Two strictly correlated electrons in a dot of 12 squares

In the continuous plane, the density ρ is constant on unit squares, listed with their lowest corners: A (0,0) 0.25, B (1,0) 0.45, C (3,0) 0.15, D (4,0) 0.1, E (5,0) 0.05, F (0,1) 0.2, G (1,1) 0.25, H (2,1) 0.2, J (3,1) 0.1, K (4,1) 0.1, L (5,1) 0.05, M (0,2) 0.1. Pairs at distance d repel with w = 1/√(d² + 1). V is the least mean repulsion of any plan, a joint distribution of the 2 positions with density ρ.

Bounds on V are rounded outwards (lower ones down, upper ones up), and the constant κ is rounded up. Gaps come from the printed numbers.

With ∫rρ = (4.15, 2.1) and ∫r²ρ ≈ 16.33, the mean d² of a pair is at most 2(16.33 − 21.63/2) ≈ 11.0, which would need a fixed centre of mass. As w is falling and convex in d², V ≥ 0.288.

A plan on cell centres becomes a continuous one, with the same distances, when all particles slide together across their cells. This one gives V ≤ 0.385:
probability | cells | d² | repulsion, rounded
0.05 | AG | 2 | 0.577
0.2 | AH | 5 | 0.408
0.1 | BF | 2 | 0.577
0.1 | BJ | 5 | 0.408
0.1 | BK | 10 | 0.302
0.05 | BL | 17 | 0.236
0.1 | BM | 5 | 0.408
0.1 | CF | 10 | 0.302
0.05 | CG | 5 | 0.408
0.1 | DG | 10 | 0.302
0.05 | EG | 17 | 0.236

For a lower bound, take any plan and round each coordinate up or down at random, independently and without bias, to a mesh of spacing h. That adds a variance of h²/6 on average, so if w″ ≤ κ the repulsion rises by at most κh²/6 for each pair and axis, or κh²/3 in all. Here w″ peaks at d² = 1.5, and κ = 0.203 suffices. Whatever the plan, each cell's weight goes equally to its corners, giving node occupations m. So for any potential u on the nodes, the rounded plan costs at least the mesh bound, Σmu + min(repulsion − Σu), minimized over all their configurations. For h = 1, with an optimal u rounded:
y = 0, x = 0, 1, 2, 3, 4, 5, 6: m = 0.0625, 0.175, 0.1125, 0.0375, 0.0625, 0.0375, 0.0125; u = 0.173, 0.247, 0.273, 0.198, 0.132, 0.066, 0
y = 1, x = 0, 1, 2, 3, 4, 5, 6: m = 0.1125, 0.2875, 0.225, 0.1125, 0.1125, 0.075, 0.025; u = 0.208, 0.282, 0.348, 0.22, 0.146, 0.073, 0.007
y = 2, x = 0, 1, 2, 3, 4, 5, 6: m = 0.075, 0.1375, 0.1125, 0.075, 0.05, 0.0375, 0.0125; u = 0.173, 0.247, 0.273, 0.198, 0.132, 0.066, 0
y = 3, x = 0, 1: m = 0.025, 0.025; u = 0.098, 0.141
Rounded down, Σmu is 0.4400 and the minimum is −0.1128, with particles at (0, 0) and (2, 1).

Finer meshes, with upper bounds from sliding plans across cells of side h (the best of which stands for V in gap/V), give
h | nodes | mesh bound | κh²/3, rounded up | V ≥ | V ≤ | gap/V | time
1 | 23 | 0.327 | 0.068 | 0.259 | 0.385 | 36% | 0.02 s
1/2 | 69 | 0.340 | 0.017 | 0.323 | 0.356 | 9.5% | 0.02 s
1/3 | 139 | 0.3444 | 0.0076 | 0.3368 | 0.3507 | 4.0% | 0.05 s
1/4 | 233 | 0.3455 | 0.0043 | 0.3412 | 0.3490 | 2.2% | 0.1 s
1/6 | 493 | 0.3464 | 0.0019 | 0.3445 | 0.3480 | 1.0% | 0.4 s
1/8 | 849 | 0.34673 | 0.00106 | 0.34567 | 0.34756 | 0.54% | 1 s

Averages over the finest plan (uncertified):
one electron in | its partner's position | distance
A, around (0.5, 0.5) | (2.7, 1.4) | 2.5
B, around (1.5, 0.5) | (2.7, 1.8) | 2.8
C, around (3.5, 0.5) | (0.8, 1.5) | 2.9
D, around (4.5, 0.5) | (1.3, 1.3) | 3.3
E, around (5.5, 0.5) | (1.7, 1.1) | 3.9
F, around (0.5, 1.5) | (2.9, 0.6) | 2.6
G, around (1.5, 1.5) | (3.2, 0.3) | 2.8
H, around (2.5, 1.5) | (0.5, 0.5) | 2.4
J, around (3.5, 1.5) | (0.9, 0.6) | 2.8
K, around (4.5, 1.5) | (1.3, 0.7) | 3.4
L, around (5.5, 1.5) | (1.6, 0.8) | 4.0
M, around (0.5, 2.5) | (1.7, 0.4) | 2.4